The monomer–dimer gas on the bilayer kagome lattice

The infinite bilayer kagome lattice has sites A to F in each cell (r₁,r₂). The bonds are A–B, A–C, A–C(−1,0), A–E, A–E(0,−1), B–D, B–D(−1,0), B–F, B–F(0,−1), C–D, C–E, C–E(1,−1), D–F, D–F(1,−1), E–F and their translates, where a bare letter means cell 0. Dimers cover bonds, no two sharing a site, with activity z = 1. Bound the pressure p = lim (ln Z)/N per site.

Bounds are rounded outwards (lower ones down, upper ones up). Gaps and percentages come from the printed numbers.

By Heilmann–Lieb the matching polynomial's roots are real, with squares x ≤ 4(5 − 1) = 16. So p is the mean of g(x) = ½ ln(1 + x), whose derivatives alternate in sign. By Godsil, ⟨xᵏ⟩ counts closed walks of length 2k on the tree of self-avoiding paths.

From any site, the paths of 1, 2, … steps number 5, 20, 76, 284, 1044, and the closed walks of 2, 4, … steps 5, 5² + 5×4 = 45, 5³ + 2×5×20 + 5×4² + 76 = 481, then 5589 and 68225.
With four rings of 3 bonds per cell, the mean first departs from that on the tree of all non-reversing paths at k = 3: 485 − 6×4/6 = 481.

For k = 0, 1, …, the moments mₖ = ⟨xᵏ⟩ begin 1, 5, 45, 481, 5589, 68225, 860345, 11101949. The means of (16 − x)xᵏ begin 11, 35, 239, 2107, 21199, 231255.

A Gauss, Radau or Lobatto rule replaces the spectrum by a few weighted nodes with the same moments up to order K, fixing none, one or both ends of x's range as nodes. The others are the roots of a polynomial that is orthogonal under the weight which vanishes at those ends. The rule integrates a Hermite interpolant of g, whose remainder has one sign, so rules with a node at 0 give lower bounds and the others upper bounds.
K = 1: Lobatto gives (11/16) g(0) + (5/16) g(16), so p ≥ 0.442.
   Gauss gives g(5), so p ≤ 0.896.
K = 2: Radau gives (4/9) g(0) + (5/9) g(9), so p ≥ 0.639.
   Radau gives (121/141) g(35/11) + (20/141) g(16) ≈ 0.614 + 0.201, so p ≤ 0.815.
K = 3: Lobatto gives (351/956) g(0) + 0.5589 g(239/35) + (95/1284) g(16) ≈ 0 + 0.5750 + 0.1048, so p ≥ 0.679.
   Gauss, from the roots of 5x² − 64x + 95, gives 0.6494 g((32 − 3√61)/5) + 0.3506 g((32 + 3√61)/5) ≈ 0.3242 + 0.4369, so p ≤ 0.762.
K = 4: Radau, from the roots of 95x² − 1575x + 5036, gives (359/1259) g(0) + 0.47423 g(4.327) + 0.24062 g(12.25) ≈ 0 + 0.3966 + 0.3109, so p ≥ 0.707.
   Radau, from the roots of 351x² − 3703x + 4156, gives 0.5691 g(1.277) + 0.3896 g(9.273) + (359/8691) g(16) ≈ 0.234 + 0.454 + 0.059, so p ≤ 0.747.
K = 5: Lobatto, from the roots of 2078x² − 29799x + 78389, gives 0.25191 g(0) + 0.43961 g(3.470) + 0.28485 g(10.87) + 0.023633 g(16) ≈ 0 + 0.329 + 0.352 + 0.033, so p ≥ 0.714.
   Gauss, from the roots of 359x³ − 7281x² + 36044x − 25254, gives 0.4654 g(0.8360) + 0.3584 g(6.500) + 0.1762 g(12.95) ≈ 0.1414 + 0.3611 + 0.2322, so p ≤ 0.735.
K = 6: Radau, from the roots of 25254x³ − 606151x² + 4093389x − 6757696, gives 0.21019 g(0) + 0.37686 g(2.447) + 0.27789 g(8.166) + 0.13506 g(13.39) ≈ 0 + 0.233 + 0.308 + 0.180, so p ≥ 0.721.
   Radau, from the roots of 157978x³ − 2856825x² + 12198467x − 7002256, gives 0.42163 g(0.67750) + 0.34757 g(5.4906) + 0.2171 g(11.92) + 0.01367 g(16) ≈ 0.1091 + 0.3250 + 0.2778 + 0.0194, so p ≤ 0.732.

Gaps are relative to the last row's midpoint, p ≈ 0.726, and some odd K are skipped.
K | p ≥ | p ≤ | gap/p
6 | 0.721 | 0.732 | 1.5%
7 | 0.7229 | 0.7283 | 0.74%
8 | 0.7245 | 0.7274 | 0.40%
10 | 0.72543 | 0.72628 | 0.12%
12 | 0.72570 | 0.72596 | 0.036%
These rules and 12 exact moments took 0.7 s. The Mayer series begins 5/2 − 45/4 + 481/6 − 5589/8 ≈ −627.2, with growing terms. Over a range of z, K = 8 gives:
z | p ≥ | p ≤
1/4 | 0.343875 | 0.343910
1/2 | 0.51514 | 0.51558
1 | 0.7245 | 0.7274
2 | 0.964 | 0.976
4 | 1.224 | 1.255
10 | 1.588 | 1.662

The covered share of the sites is ρ = ⟨zx/(1 + zx)⟩. Its derivatives in x alternate too, and the rules without the top node are Padé approximants. These are the first few.
ρ ≤ 5z/(1 + 5z) ≤ 0.8334
ρ ≥ 5z/(1 + 9z) = 0.5000
ρ ≤ (25z + 95z²)/(5 + 64z + 95z²) ≤ 0.7318
ρ ≥ (475z + 3600z²)/(95 + 1575z + 5036z²) ≥ 0.6076
ρ ≤ (1795z + 20250z² + 25254z³)/(359 + 7281z + 36044z² + 25254z³) ≤ 0.6862
K = 12 gives 0.6576 ≤ ρ ≤ 0.6594. The Bethe approximation, which ignores rings, gives p ≈ 0.7278, and that lies 0.25% of p above the upper bound. As z → ∞, the upper rule for ½⟨ln x⟩ puts the entropy of close-packed dimers at most 0.4332 per site, where the Brègman–Kahn–Lovász bound ln(5!)/10 is 0.4788.